Lower bounds from smaller clusters, for charges (+3, −1, −1, −1, −1) of masses (10, 10, 5, 3, 1)

Five point charges move in continuous three-dimensional space, with H = Σ pᵢ²/2mᵢ + Σᵢ<ⱼ qᵢqⱼ/rᵢⱼ and ħ = 1. Particles 1 to 5 have charges +3, −1, −1, −1, −1 and masses 10, 10, 5, 3, 1. E is the bottom of the spectrum, at zero total momentum. Labels such as 12 name groups of particles. Bound E by splitting H.

Bounds are rounded outwards (lower ones down, upper ones up). Gaps, and percentages of them, come from the printed numbers.

If H is split into pieces, E is at least the sum of their ground energies. An attraction −g/r with kinetic energy νk²/2, where the momentum k is conjugate to the separation, has the ground energy −g²/(2ν). An isolated pair has ν = 1/mᵢ + 1/mⱼ:
attracting pairs | g | ν | energy alone
12 | 3 | 0.2 | −22.5
13 | 3 | 0.3 | −15
14 | 3 | 13/30 | −10.38
15 | 3 | 1.1 | −45/11

Drop the repulsions (23, 24, 25, 34, 35, 45) and divide each particle's kinetic energy equally among its attractions. Rounded down, the pairs get ν₁₂ = 0.125; ν₁₃ = 0.225; ν₁₄ = 0.3583; ν₁₅ = 1.025, so E ≥ −½[9/0.125 + 9/0.225 + 9/0.3583 + 9/1.025] ≥ −72.95. Better, particle 1 gives all to 12. Then ν₁₂ = ν₁₃ = 0.2; ν₁₄ = 1/3; ν₁₅ = 1, and E ≥ −½[2 × 9/0.2 + 9/(1/3) + 9/1] = −63.00.

At zero total momentum p₁ can be eliminated, and any combination Σcₙpₙ with cⱼ − cᵢ = 1 (and c₁ = 0) is conjugate to the separation of i and j. A semidefinite program picks
k₁₂ = p₂ + 0.301p₃ + 0.328p₄ + 0.389p₅, ν₁₂ = 0.1918
k₁₃ = 0.142p₂ + p₃ + 0.171p₄ + 0.208p₅, ν₁₃ = 0.279
k₁₄ = 0.074p₂ + 0.082p₃ + p₄ + 0.117p₅, ν₁₄ = 0.403
k₁₅ = 0.013p₂ + 0.015p₃ + 0.017p₄ + p₅, ν₁₅ = 1.052
To three decimals, Σνk² is 0.2p₂² + 0.299p₃² + 0.432p₄² + 1.099p₅² + 0.2p₂·p₃ + 0.199p₂·p₄ + 0.2p₂·p₅ + 0.2p₃·p₄ + 0.2p₃·p₅ + 0.199p₄·p₅, and twice the kinetic energy is 0.2p₂² + 0.3p₃² + 0.433p₄² + 1.1p₅² + 0.2p₂·p₃ + 0.2p₂·p₄ + 0.2p₂·p₅ + 0.2p₃·p₄ + 0.2p₃·p₅ + 0.2p₄·p₅. Unrounded, the latter minus the former is positive semidefinite. So E ≥ −½[9/0.1918 + 9/0.279 + 9/0.403 + 9/1.052] ≥ −55.04.

A triple can also keep part of a repulsion. Each takes a positive part of the kinetic form, which fixes its three ν (rounded here, with their shares of the isolated values; the rest of each is spent in triples that lack that pair). Its energy is at least inf (hφ)/φ for its Hamiltonian h and any φ > 0 (Barta). Here log φ is a polynomial of 255 terms in compactified distances, and Bernstein expansions verify the infimum. With optimized shares:
123: potential −1.71/r₁₂ − 1.59/r₁₃ + 1/r₂₃, with ν₁₂ = 0.1119 (56%), ν₁₃ = 0.1399 (47%), ν₂₃ = 0.1120 (37%). Its pair 12 alone would have −13.07, and the triple is above −15.550.
124: potential −0.99/r₁₂ − 1.29/r₁₄ + 1/r₂₄, with ν₁₂ = 0.06646 (33%), ν₁₄ = 0.14478 (33%), ν₂₄ = 0.10551 (24%). Its pair 12 alone would have −7.374, and the triple is above −7.987.
125: potential −0.3/r₁₂ − 1.02/r₁₅ + 1/r₂₅, with ν₁₂ = 0.02065 (10%), ν₁₅ = 0.23866 (22%), ν₂₅ = 0.13350 (12%). Its pair 12 alone would have −2.179, and the triple is above −2.227.
134: potential −1.05/r₁₃ − 1.32/r₁₄ + 1/r₃₄, with ν₁₃ = 0.1135 (38%), ν₁₄ = 0.1917 (44%), ν₃₄ = 0.1914 (36%). Its pair 13 alone would have −4.857, and the triple is above −5.510.
135: potential −0.36/r₁₃ − 1.05/r₁₅ + 1/r₃₅, with ν₁₃ = 0.04255 (14%), ν₁₅ = 0.36197 (33%), ν₃₅ = 0.32695 (27%). Its pair 13 alone would have −1.523, and the triple is above −1.544.
145: potential −0.39/r₁₄ − 0.93/r₁₅ + 1/r₄₅, with ν₁₄ = 0.08602 (20%), ν₁₅ = 0.48916 (44%), ν₄₅ = 0.45746 (34%). Its pair 14 alone would have −0.884, and the triple is above −0.893.
So E ≥ −15.550 − 7.987 − 2.227 − 5.510 − 1.544 − 0.893 ≥ −33.72.

From above, 300 correlated Gaussians give E ≤ −33.07, in ball arithmetic. Relative to that energy:
pieces | E ≥ | gap | seconds
pairs, equal shares | −72.95 | 121% | –
pairs, tuned shares | −63.00 | 91% | –
pairs, mixed momenta | −55.04 | 66% | 0.03
triples | −33.72 | 2.0% | 110
Thus −33.72 ≤ E ≤ −33.07, from the row for triples. Triples close 97% of the gap that pairs leave.

The rest is uncertified. The triples' own trial energies add up to −33.52, so up to about 31% of their gap comes from bounding them, and the rest from the splitting. With the repulsions dropped, the best triples would give about −54.6. In the Gaussian state the repulsion is 6.41 (23), 3.56 (24), 0.0153 (25), 3.02 (34), 0.0153 (35) and 0.0153 (45), or 59% of the pairs' gap of 21.97. Each triple's mean in that state exceeds its bound. The last column is the loss, relative to |E|, of the best splitting without that triple and its copies.
triple | mean | excess, over all copies | loss without it
123 | −15.387 | 0.163 | 22%
124 | −7.817 | 0.170 | 14%
125 | −2.161 | 0.066 | 2.2%
134 | −5.377 | 0.133 | 11%
135 | −1.496 | 0.048 | 1.9%
145 | −0.842 | 0.051 | 1.4%

The relaxations' optimal ⟨1/r⟩, beside the Gaussian state's:
pairs | coupling | pairs' optimum | triples' optimum | Gaussians
12 | −3 | 15.6 | 14 | 14.4
13 | −3 | 10.8 | 8.0 | 8.09
14 | −3 | 7.44 | 4.0 | 3.93
15 | −3 | 2.85 | 0.19 | 0.0153
23 | +1 | dropped | 6.1 | 6.41
24 | +1 | dropped | 3.4 | 3.56
25 | +1 | dropped | 0.12 | 0.0153
34 | +1 | dropped | 2.8 | 3.02
35 | +1 | dropped | 0.076 | 0.0153
45 | +1 | dropped | not resolved | 0.0153